An infinite checkered ladder of InBi, with a cell of 11 bohr and model ions

The chain runs along x with period a = 11 bohr, and each cell holds In at (0, 2.75, 0), (1/2, −2.75, 0) and Bi at (0, −2.75, 0), (1/2, 2.75, 0), given as (x/a, y, z) with y and z in bohr. The atoms are clamped model ions, with Z = 3, r_c = 1.1 for In, and Z = 5, r_c = 1.1 for Bi. They repel as point charges, and attract an electron by −Z[erf(2r/r_c + 2) + erf(2r/r_c − 2)]/2r. Electrons, N = 16 per cell, move in all of three-dimensional space with kinetic energy p²/2 and repulsion 1/r (atomic units). Bound the ground-state energy per cell, e, in the limit of long periodic supercells. Then do the same for a second geometry (alternating linear chain), with N = 8. That chain runs along x with period a = 10.4 bohr, and each cell holds In at (0, 0, 0) and Bi at (1/2, 0, 0), given as (x/a, y, z) with y and z in bohr.

Bounds are rounded outwards (lower ones down, upper ones up). Gaps, percentages and bounds on energy differences come from the printed numbers.

From below. Replace the repulsion by erf(r/s)/r with s = 2.1, which is smaller and has a positive Fourier transform. Its energy then lies above its tangent at any reference charge (Onsager). Neutralize each ion by Gaussian clouds ∝ exp(−r²/w²), with the charges In 3 (w = 2.5); Bi 5 (w = 2.1). The electrons become independent, and a cloud of charge q adds q erf(r/√(w² + s²))/r to its ion's potential, which makes it short-ranged:

r | 0.6 | 1 | 3 | 4 | 6
In | 0.53 | −0.19 | −0.19 | −0.062 | −0.0047
Bi | 1.0 | −0.16 | −0.26 | −0.071 | −0.0036

The constants per cell are −N/(s√π) = −4.299 for the electrons' self-energy, −10.225 for the clouds', and 0.771 from the leftover repulsions Σqq′ erfc(d/√(w² + w′² + s²))/d between sites at distance d. They come from these pairs, at unrounded d:

pair | d | number per cell | energy
In–Bi | 5.500 | 6 | 0.738
In–In | 7.778 | 2 | 0.017
Bi–Bi | 7.778 | 2 | 0.016
others | – | – | 0.0004

Neumann walls can only lower the levels, so cut space at a centred tube of cross-section 18 × 12. Outside it the potential exceeds −0.017, so nothing there lies below the Fermi level, −0.120. Each screened ion's potential is negative from the walls on, so adding its mirror images lowers the potential inside and makes it periodic. Those bands are certified with 3668 cosine and plane waves, where a Schur complement for the others costs 0.0051, and on 14 k-points, where concavity in k costs 0.0033. With both allowances they sum to at least −4.102, and the occupied ones, with all but the farthest waves' part of that complement, are:

band | parity | near k = 0 | sampled range | electrons | energy
1 | even in z | −0.454 | −0.454 to −0.432 | 2 | −0.890
2 | even in z | −0.409 | −0.426 to −0.409 | 2 | −0.830
3 | even in z | −0.262 | −0.302 to −0.262 | 2 | −0.579
4 | even in z | −0.238 | −0.294 to −0.231 | 2 | −0.522
5 | even in z | −0.218 | −0.220 to −0.158 | 2 | −0.374
6 | even in z | −0.191 | −0.191 to −0.152 | 2 | −0.342
7 | odd in z | −0.157 | −0.157 to −0.136 | 2 | −0.297
8 | even in z | −0.155 | −0.155 to −0.073 | 0.86 | −0.121
9 | odd in z | −0.118 | −0.130 to −0.118 | 1.14 | −0.142
The energies total −4.097. Concavity, the farthest waves and rounding take off another 0.005.

From above. Take Bloch orbitals that vanish on the walls (3160 waves, periodic parts frozen around each of 5 k-points). Confining the electric field to the tube can only raise its energy (Thomson), which bounds the electrostatics by an Ewald sum over mirror images, whose cores only repel. The freezing damps exchange at separation r by no more than a factor 1 − (r/30)², and what lies beyond is negative and dropped.

trial state | kinetic | ions and Hartree ≤ | exchange ≤ | e ≤ | time
unpolarized | 4.443 | −15.434 | −3.430 | −14.42 | 6 s

The lower bound depends on the clouds as follows, each with its own s. The sums list the three constants in the order above, and gaps are relative to the trial state's exchange energy.

clouds | s | constants + bands | e ≥ | gap to −14.42, over 3.430 | time
points (w = 0) | 2.9 | −3.113 − 13.229 + 0.121 − 3.193 | −19.42 | 146% | 11 s
In 3 (w = 2.5); Bi 5 (w = 2.1) | 2.1 | −4.299 − 10.225 + 0.771 − 4.102 | −17.86 | 100% | 9 s

At fixed clouds, s trades two losses, measured here in the best trial state: the dropped repulsion erfc(r/s)/r, mirror images included, and the energy of the density's fluctuations about its mean.

s | dropped repulsion | fluctuations | constants + bands | e ≥
0.95 | 0.309 | 6.34 | −9.502 − 11.821 + 0.372 − 0.870 | −21.83
1.5 | 0.781 | 3.15 | −6.018 − 11.123 + 0.513 − 1.919 | −18.55
2.1 | 1.53 | 1.77 | −4.299 − 10.225 + 0.771 − 4.102 | −17.86
2.6 | 2.32 | 1.19 | −3.472 − 9.461 + 1.084 − 6.369 | −18.22
3.2 | 3.40 | 0.800 | −2.821 − 8.591 + 1.583 − 9.364 | −19.20

The walls can also be moved in. The spreads are the electrons' uncertified rms y and z.

tube | potential outside ≥ | e ≥ (Neumann) | spread | e ≤ (Dirichlet) | spread
13 × 7 | −0.50 | −21.68 | all at the floor | −13.59 | 3.03, 1.29
16 × 10 | −0.071 | −17.91 | 3.05, 1.61 | −14.34 | 3.12, 1.54
18 × 12 | −0.017 | −17.86 | 3.02, 1.58 | −14.42 | 3.15, 1.60

So −17.86 ≤ e ≤ −14.42, a gap of 0.215 per electron. Per cell it is 100% of the trial exchange energy and 24% of the upper bound's size. Narrowing the tube to 13 × 7 costs 3.82 below and 0.83 above, and there the proved floor outside, which is not sharp, limits the Fermi level. At s = 2.1 the two losses make up 44.5% and 51.5% of the gap, and the band sum's allowances 0.2%, which leaves 3.8% for the rest.

The second chain. With s = 2.1 and the clouds In 3 (w = 2.6); Bi 5 (w = 2.1), the pair terms include 0.360 from 2 In–Bi at 5.200. In a tube of 12 × 12, the floor outside is −0.0092 and the bands fill to −0.130:

band | parity | near k = 0 | sampled range | electrons | energy
1 | even in y, even in z | −0.433 | −0.433 to −0.420 | 2 | −0.854
2 | even in y, even in z | −0.238 | −0.317 to −0.238 | 2 | −0.568
3 | even in y, even in z | −0.199 | −0.199 to −0.030 | 0.82 | −0.145
4 | odd in y, even in z | −0.141 | −0.141 to −0.126 | 1.59 | −0.217
5 | even in y, odd in z | −0.141 | −0.141 to −0.126 | 1.59 | −0.217
The energies total −2.001. Concavity, the farthest waves and rounding take off another 0.002.

trial state | kinetic | ions and Hartree ≤ | exchange ≤ | e ≤ | time
unpolarized | 2.229 | −7.705 | −1.677 | −7.15 | 1 s

clouds | s | constants + bands | e ≥ | gap to −7.15, over 1.677 | time
points (w = 0) | 3 | −1.505 − 6.394 + 0.082 − 1.814 | −9.64 | 148% | 2 s
In 3 (w = 2.6); Bi 5 (w = 2.1) | 2.1 | −2.149 − 5.077 + 0.361 − 2.003 | −8.87 | 103% | 2 s
In 1.6 (w = 2.1) + 1.4 (w = 3.2); Bi 5 (w = 2.1) | 2.1 | −2.149 − 5.075 + 0.382 − 2.025 | −8.87 | 103% | 2 s

s | dropped repulsion | fluctuations | constants + bands | e ≥
0.95 | 0.151 | 3.20 | −4.751 − 5.861 + 0.198 − 0.473 | −10.89
1.5 | 0.377 | 1.61 | −3.009 − 5.518 + 0.258 − 0.997 | −9.27
2.1 | 0.726 | 0.911 | −2.149 − 5.077 + 0.361 − 2.003 | −8.87
2.6 | 1.08 | 0.621 | −1.736 − 4.701 + 0.477 − 3.043 | −9.01
3.2 | 1.54 | 0.422 | −1.410 − 4.272 + 0.650 − 4.371 | −9.41

tube | potential outside ≥ | e ≥ (Neumann) | spread | e ≤ (Dirichlet) | spread
7 × 7 | −0.26 | −9.49 | some at the floor | −6.50 | 1.29, 1.29
10 × 10 | −0.038 | −8.91 | 1.63, 1.63 | −7.08 | 1.55, 1.55
12 × 12 | −0.0092 | −8.87 | 1.61, 1.61 | −7.15 | 1.61, 1.61

So −8.87 ≤ e ≤ −7.15, a gap of 0.215 per electron. Per formula unit (2 in the first cell and 1 in the second), the second energy minus the first lies between −1.66 and 1.78, though the upper bounds alone differ by 0.06.